Three-photon Rabi model with a Kerr term: can a converged truncation be trusted?

A doublet (σz = ±1, σ₊ = σ₋† = |↑⟩⟨↓|) couples to an untruncated oscillator a. In units of a's quantum,
H = a†a + 2.5σz + 0.008a†²a² + 0.08(a³ + a†³)(σ₊ + σ₋).
Among the states that H connects to |0,↓⟩ (no quanta), the lowest level seems to settle when a few are kept. Is that plateau the sector's ground energy?

Bounds are rounded outwards (lower ones down, upper ones up). Gaps and percentages come from the printed numbers, and the percentage for the plateau is rounded up.

a³σ₊ annihilates |0,↓⟩, and a†³σ₊ and a†³σ₋ alternately generate |0,↓⟩, |3,↑⟩, |6,↓⟩, |9,↑⟩, |12,↓⟩, …. In this chain d(n) = ⟨n|H|n⟩ and β(n) = ⟨n−1|H|n⟩², counting sites from 0.
|6j,↓⟩: d(2j) = 6j − 2.5 + 0.008(6j)(6j−1) = 0.288j² + 5.952j − 2.5, β(2j) = 0.0064(6j)(6j−1)(6j−2).
|6j+3,↑⟩: d(2j+1) = (6j+3) + 2.5 + 0.008(6j+3)(6j+2) = 0.288j² + 6.24j + 5.548, β(2j+1) = 0.0064(6j+3)(6j+2)(6j+1).
Thus d = −2.5, 5.548, 3.74, 12.076, 10.556, 19.18, 17.948, 26.86, … and β = 0, 0.0384, 0.768, 3.2256, 8.448, 17.472, 31.3344, 51.072, ….

Cut after sites 1, 2, 3, 4, 6 and 8, the chain gives the upper bounds −2.50476854, −2.50484245, −2.50484521, −2.50484534, −2.50484535 and −2.50484535.

Further along, a flat wave of alternating sign has about this energy:
n | (d(n) + d(n+1))/2 | β(n+1) | β(n+2) | mean d minus both √β
2 | 7.908 | 3.2256 | 8.448 | 3.21
4 | 14.868 | 17.472 | 31.3344 | 5.09
10 | 39.204 | 209.5104 | 274.176 | 8.17
20 | 91.284 | 1524.9024 | 1757.184 | 10.3
40 | 238.644 | 11620.6464 | 12499.2 | 19.0
100 | 1026.324 | 176277.1584 | 181582.848 | 180
200 | 3491.124 | 1396266.2784 | 1417244.928 | 1119
400 | 12740.724 | 11114580.5184 | 11198009.088 | 6061

For any weight q > 0, a link can lower the energy by at most qψ(n)² + (β/q)ψ(n−1)², by a completed square. So H ≥ diag R, with R(n) = d(n) − q(n) − β(n+1)/q(n+1) and q(0) = 0. The weights q(2j) = 0.008(6j)(6j−1) and q(2j+1) = 0.008(6j+3)(6j+2) give
R(2j) = 0.288j² + 5.952j − 2.5 − 0.008(6j)(6j−1) − 0.8(6j+1) = 1.2j − 3.3,
R(2j+1) = 0.288j² + 6.24j + 5.548 − 0.008(6j+3)(6j+2) − 0.8(6j+4) = 1.2j + 2.3.
So the lowest energy is E ≥ R(0) = −3.3.

Now keep up to 6 sites exact. Beyond site 5, R(n) ≥ R(6) = 0.3 ≥ x = −2.50486, so there the pivots of H − x, eliminated inwards by p(n) = d(n) − x − β(n+1)/p(n+1), are at least q(n). From q(6) = 2.448, rounding down:
p(5): 21.68486 − 31.3344/2.448 → 8.88486
p(4): 13.06086 − 17.472/8.88486 → 11.09436
p(3): 14.58086 − 8.448/11.09436 → 13.81939
p(2): 6.24486 − 3.2256/13.81939 → 6.01144
p(1): 8.05286 − 0.768/6.01144 → 7.9251
p(0): 0.00486 − 0.0384/7.9251 → 0.00001
All are positive, so E ≥ −2.50486. Each row below is a separate certificate, whose pivots keep more digits than the worked ones. With S = d(0) − E ≈ 0.00485:
last site kept | lower (pivots) | upper (chain cut there) | gap/S | time
1 | −2.5080 | −2.5047 | 0.68 | 6 ms
2 | −2.50560 | −2.50484 | 0.16 | 4 ms
3 | −2.5048489 | −2.5048452 | 7.6e-4 | 5 ms
4 | −2.50484602 | −2.50484534 | 1.4e-4 | 5 ms
5 | −2.504845372 | −2.504845355 | 3.5e-6 | 5 ms

So the plateau is the lowest level, to within 0.0005% of S. The last trial state peaks on site 0, |0,↓⟩, with ⟨a†a⟩ ≈ 0.00191 and ⟨σz⟩ ≈ −0.999 (uncertified). The first bound is short by 16395% of S.